Pairing of 43 active electrons in shells on a sphere's surface: quasi-spin bounds

Above two frozen levels, the model keeps four levels (l=2, l=3, l=4, l=5) at ε = 0, 3, 7, 12 (in model units), with room for 5, 7, 9, 11 time-reversed pairs. Of the 43 electrons, one in l=3 stays unpaired (seniority 1), and its fixed energy 3 is left out. With p_j pairs in level j, and S₊ = Σ S_j₊ creating a pair in any state,
H = 6 p₂ + 14 p₃ + 24 p₄ − G S₊S₋, G = 1.
Bound the lowest energy E in this sector.

Bounds are rounded outwards (lower ones down, upper ones up), and the terms that go into them to the safe side. Gaps come from the printed numbers, unless stated otherwise.

Blocking leaves Ω = 5, 6, 9, 11 places for 21 pairs. The levels are quasi-spins 5/2, 3, 9/2, 11/2, with S_j₊S_j₋ = p_j(Ω_j − p_j + 1). The Fermi sea p = (5, 6, 9, 1) gives E ≤ 186 − 1·(5·1 + 6·1 + 9·1 + 1·11) = 155. The total quasi-spin is ≤ 31/2, so its Casimir gives S₊S₋ ≤ 21·11 = 231 and E ≥ 186 − 1·231 = −45. The state φ that attains 231 fills each level to 21/31, and has energy (21/31)·426 − 231 ≤ 57.6.

Schur complement. The state φ draws 21 of 31 places without replacement, so its energy variance is (21·10/30)·[8316/31 − (426/31)²] ≤ 555.93. Orthogonal to φ the quasi-spin is ≤ 29/2, so S₊S₋ ≤ 20·10 and H ≥ 186 − 1·200 = −14. With φ's energy rounded down, the lower root of (57.58 − E)(−14 − E) = 555.93 gives E ≥ −21.1.

Pair vibrations (RPA). Close the lowest three levels, with 20 pairs and energy 162. Let b = S_j₋/√Ω_j above and S_j₊/√Ω_j below. Then b†b is at most the number of excitations and [b, b†] ≤ 1, so Bogoliubov's sum of squares for true bosons, if stable, still bounds H from below. Give the bosons the coupling 0.21, and bound the other 0.79 of G by the Casimir. The modes solve
5/z + 6/(z − 6) + 9/(z − 14) + 11/(24 − z) = 1/0.21.
At z = 19.39 the left side is at most 0.25787 + 0.44810 + 1.66976 + 2.38612 < 1/0.21, so this chemical potential is stable, and the roots below that are ≤ 0.82, 7.27 and 18.43. Their shifts from the closed levels give the zero-point energy, and the extra pair counts at the chemical potential, so E ≥ 162 + 19.39 − (0.82 − 0) − (7.27 − 6) − (18.43 − 14) − 0.79·231 ≥ −7.7.

Two-level pieces. Write H as a sum of three pieces, each with one step of the spectrum and a share of G, so that E is at least the sum of their minima. With q pairs above level k, a piece is tridiagonal in q, for two quasi-spins that Perron–Frobenius makes maximal.
k | piece | quasi-spins | q | lowest ≥
1 | 6 q − 0.13 S₊S₋ | 5/2, 13 | 16 to 21 | 70.39
2 | 8 q − 0.35 S₊S₋ | 11/2, 10 | 10 to 20 | 19.07
3 | 10 q − 0.52 S₊S₋ | 10, 11/2 | 1 to 11 | −56.10
Piece 1 has diagonal (72.47, 78.86, 85.77, 93.2, 101.15, 109.62) and off-diagonal −0.13·(√850, 36, √1368, √1120, √630). Shifted by −70.39, its pivots are 2.08, 1.56, 1.37, 5.98, 27.6, 39 > 0.
Summing all three, E ≥ 33.3.

Barta. No off-diagonal element of H is positive, so E is at least the least local energy Hψ/ψ of any ψ > 0. With the amplitude Π x_j^p_j on each placement of the 21 pairs, Hψ/ψ = Σ 2ε_j p_j − G[21 + (Σ p_j/x_j)(Σ (Ω_j − p_j) x_j)]. For x = 1, 0.87, 0.7, 0.49, the five lowest of the 230 fillings p and the highest are
(5, 6, 9, 1): 186 − 1·(21 + 26.795·4.9) ≥ 33.7
(0, 1, 9, 11): 396 − 1·(21 + 36.456·9.35) ≥ 34.1
(1, 0, 9, 11): 390 − 1·(21 + 36.31·9.22) ≥ 34.2
(0, 2, 8, 11): 388 − 1·(21 + 36.17641·9.18) ≥ 34.9
(5, 6, 8, 2): 196 − 1·(21 + 27.41·5.11) ≥ 34.9
(0, 6, 9, 6): 306 − 1·(21 + 32·7.45) ≥ 46.6
So E ≥ 33.7.

The projected BCS state (S₁₊ + 0.85 S₂₊ + 0.66 S₃₊ + 0.47 S₄₊)²¹|blocked⟩/21! has a squared norm of about 2.92, the t²¹ coefficient of (1 + t)⁵ (1 + 0.7225 t)⁶ (1 + 0.4356 t)⁹ (1 + 0.2209 t)¹¹. It has ⟨p⟩ ≈ 4.21, 4.75, 6.24, 5.80 and, from unrounded values, Σ 2ε_j⟨p_j⟩ ≤ 255.0989 and ⟨S₊S₋⟩ ≥ 214.8284, so E ≤ 255.0989 − 1·214.8284 ≤ 40.271. Barta's least and greatest local energies Hψ/ψ for a converged ψ > 0 (230 components, 20 ms) give 40.259 ≤ E ≤ 40.260, with ⟨p⟩ ≈ 4.21, 4.75, 6.26, 5.78. That upper bound is a gain of 114.74 on the sea, of which this projected state misses 0.0096%.

The column G = 1 gives the gap from each lower bound above to 40.260, as a share of that gain. The other two use their own gains, and retuned, unrounded bounds.
method | G = 0.25 | G = 1 | G = 4 | time
Casimir | 1172% | 74% | 14% | <1 ms
Schur | 1116% | 53% | 1.5% | <1 ms
bosons | 220% | 42% | 8.6% | 50 ms
two-level pieces | 103% | 6.1% | 0.29% | 20 ms
Barta | 167% | 5.7% | 0.25% | 30 ms